Nine spin-polarized electrons on Haldane's sphere at 2l = 12 with V₁ and V₃ repulsion

N = 9 spin-polarized electrons share the 13 orbitals of one Landau level on a sphere, a finite shell with l = 6. That is the value 2l = (5/3) N − 3 of the Read–Rezayi ν = 3/5 state. With n_m the number of pairs of angular momentum 2l − m (m odd), and Haldane's pseudopotentials V_m as coefficients,
H = n₁ + n₃.
Bound the ground-state energy E.

After allowing for any numerical error, bounds are rounded outwards (lower ones down, upper ones up), and the certificate's constant down. Gaps come from the printed numbers, and the shares of the excess are rounded to sum to 100%.

The 6 numbers n_m ≥ 0 sum to 36. Spread evenly over the pair states they give 19.385, the mean energy of all 715 states. The occupations 1100011111110 of the L_z orbitals give E ≤ 18.091. An unrestricted determinant (80 ms) gives E ≤ 17.958. The best vector in 43 occupation states (10 ms) gives E ≤ 17.268. Gaps to the best upper bound are given as shares of the 2.117 gained below that mean.

Minimizing ⟨H⟩ over mean n_m, under conditions that every state obeys, bounds E from below. The rank-k density multipole has the square G_k = 9 + 2 Σ R_k(m) n_m ≥ 0, where the 6j symbol in R_k(m) = 13(−1)^m{6 6 12−m; 6 6 k} makes it a polynomial in x = (12 − m)(13 − m)/84 − 1: R₁ = x, R₂ = (84 x² + x − 28)/55. The four holes form h_m = n_m − (5/13) w_m ≥ 0 pairs in a channel of w_m states, so n₁ ≥ 115/13, n₃ ≥ 95/13, n₅ ≥ 75/13 and so on.
With G₁ alone, the minimum 8.289 has n₁ = 315/38 and n₅ ≈ 27.71, where R₁ ≈ 0.571, −0.333 and G₁ = 0. Dually, with rounded multipliers, every V_m ≥ 0.3684 + 1.1053 R₁, and Σ R_k n_m ≥ −4.5, so E ≥ 36·0.3684 − 4.5·1.1053 ≥ 8.288.
With G₁ and G₂ alone, the minimum 10.661 has n₁ = 693/65, n₅ = 22 and n₁₁ = 217/65, where R₂ ≈ 0, −0.345, 0.929 and G₁ = G₂ = 0. Dually, again with rounded multipliers, every V_m ≥ 0.4704 + 0.9267 R₁ + 0.4676 R₂, so E ≥ 36·0.4704 − 4.5·1.3943 ≥ 10.660.
With G₁, …, G₅ alone, the minimum 15.068 has n₁ ≈ 9.53, n₃ = 72/13, n₅ ≈ 12.26, n₇ ≈ 5.49 and n₉ ≈ 3.18, where R₅ ≈ −0.370, 0.263, −0.377, 0.211, 0.325 and G₁ = G₂ = G₄ = G₅ = 0.
With G₁, …, G₁₀ alone, the minimum 15.105 has n₁ ≈ 9.52, n₃ ≈ 5.58, n₅ ≈ 12.15, n₇ ≈ 5.65, n₉ ≈ 3.03 and n₁₁ ≈ 0.0634, where R₉ ≈ −0.006, −0.139, −0.389, 0.263, −0.143, 0.071 and G₁ = G₂ = G₄ = G₅ = G₉ = 0.
Each row gives the bound, and the multipole that its minimum violates most, both from unrounded n_m.
conditions | E ≥ | gap | worst multipole | time
G_k, k ≤ 1 | 8.289 | 424% | G₅ = −18 | <1 ms
G_k, k ≤ 2 | 10.661 | 312% | G₅ = −20 | <1 ms
G_k, k ≤ 3 | 10.661 | 312% | G₅ = −20 | <1 ms
G_k, k ≤ 4 | 10.661 | 312% | G₅ = −20 | <1 ms
G_k, k ≤ 5 | 15.068 | 104% | G₉ = −0.21 | <1 ms
G_k, k ≤ 6 | 15.068 | 104% | G₉ = −0.21 | <1 ms
G_k, k ≤ 8 | 15.068 | 104% | G₉ = −0.21 | <1 ms
G_k, k ≤ 10 | 15.105 | 102% | all ≥ 0 | <1 ms
all G_k, holes | 16.305 | 45% | all ≥ 0 | 2 ms

A rounded certificate for the full linear program subtracts
0.5503 G₁ + 0.2895 G₅ + 0.1842 h₃ + 0.1703 h₉ + 0.8615 h₁₁
from H, leaving the constant −4.75959 and pair energies ≥ 0.58508. So E ≥ 36·0.58508 − 4.75959 ≥ 16.303. The best trial state's excess of 0.965 over that sits, by unrounded values, in G₅ (53%), G₁ (27%), h₉ (13%) and h₃ (6%), with the other 1% in smaller terms. The unrounded certificate, which isn't printed, proves the stronger 16.305.

For cubic O, O†O + OO† has no three-body part, so it constrains the n_m too. Its positivity for O = a†a†a† (T1: 13 blocks up to 2×2, 20 ms) leaves the bound as it is. Adding O = a†a†a (T2: 17 blocks up to 6×6, 60 ms) gives 16.813 (gap 21%). In all, 16.813 ≤ E ≤ 17.268, with the lower bound from the run with T2, whose own certificate isn't printed.

The mean n_m at each optimum, and the structure factor from all the unrounded n_m (uncertified):
m | x | spread evenly | linear program | + T1, T2 | best trial
1 | 0.57 | 10.62 | 9.00 | 9.51 | 9.68
3 | 0.07 | 8.77 | 7.31 | 7.31 | 7.59
5 | −0.33 | 6.92 | 11.17 | 9.62 | 9.15
7 | −0.64 | 5.08 | 4.67 | 5.08 | 4.99
9 | −0.86 | 3.23 | 2.69 | 3.33 | 3.43
11 | −0.98 | 1.38 | 1.15 | 1.15 | 1.17
G_k/9 for k = 1, …, 12, linear program: 0, 0.04, 0.95, 0.46, 0, 0.55, 0.81, 0.37, 0.003, 0.08, 0.31, 0.42.
+ T1, T2: 0.00, 0.25, 0.76, 0.34, 0.15, 0.45, 0.71, 0.38, 0.14, 0.21, 0.25, 0.36.
Best trial: 0.05, 0.27, 0.68, 0.34, 0.20, 0.41, 0.66, 0.36, 0.16, 0.25, 0.25, 0.35.

With the same H and other fluxes:
2l | E ≥ | E ≤
10 | 21.636 | 21.637
11 | 19.000 | 19.001
12 | 16.813 | 17.268
13 | 14.981 | 15.554
The cusp E(11) + E(13) − 2E(12) lies between −0.555 and 0.929, which leaves its sign open.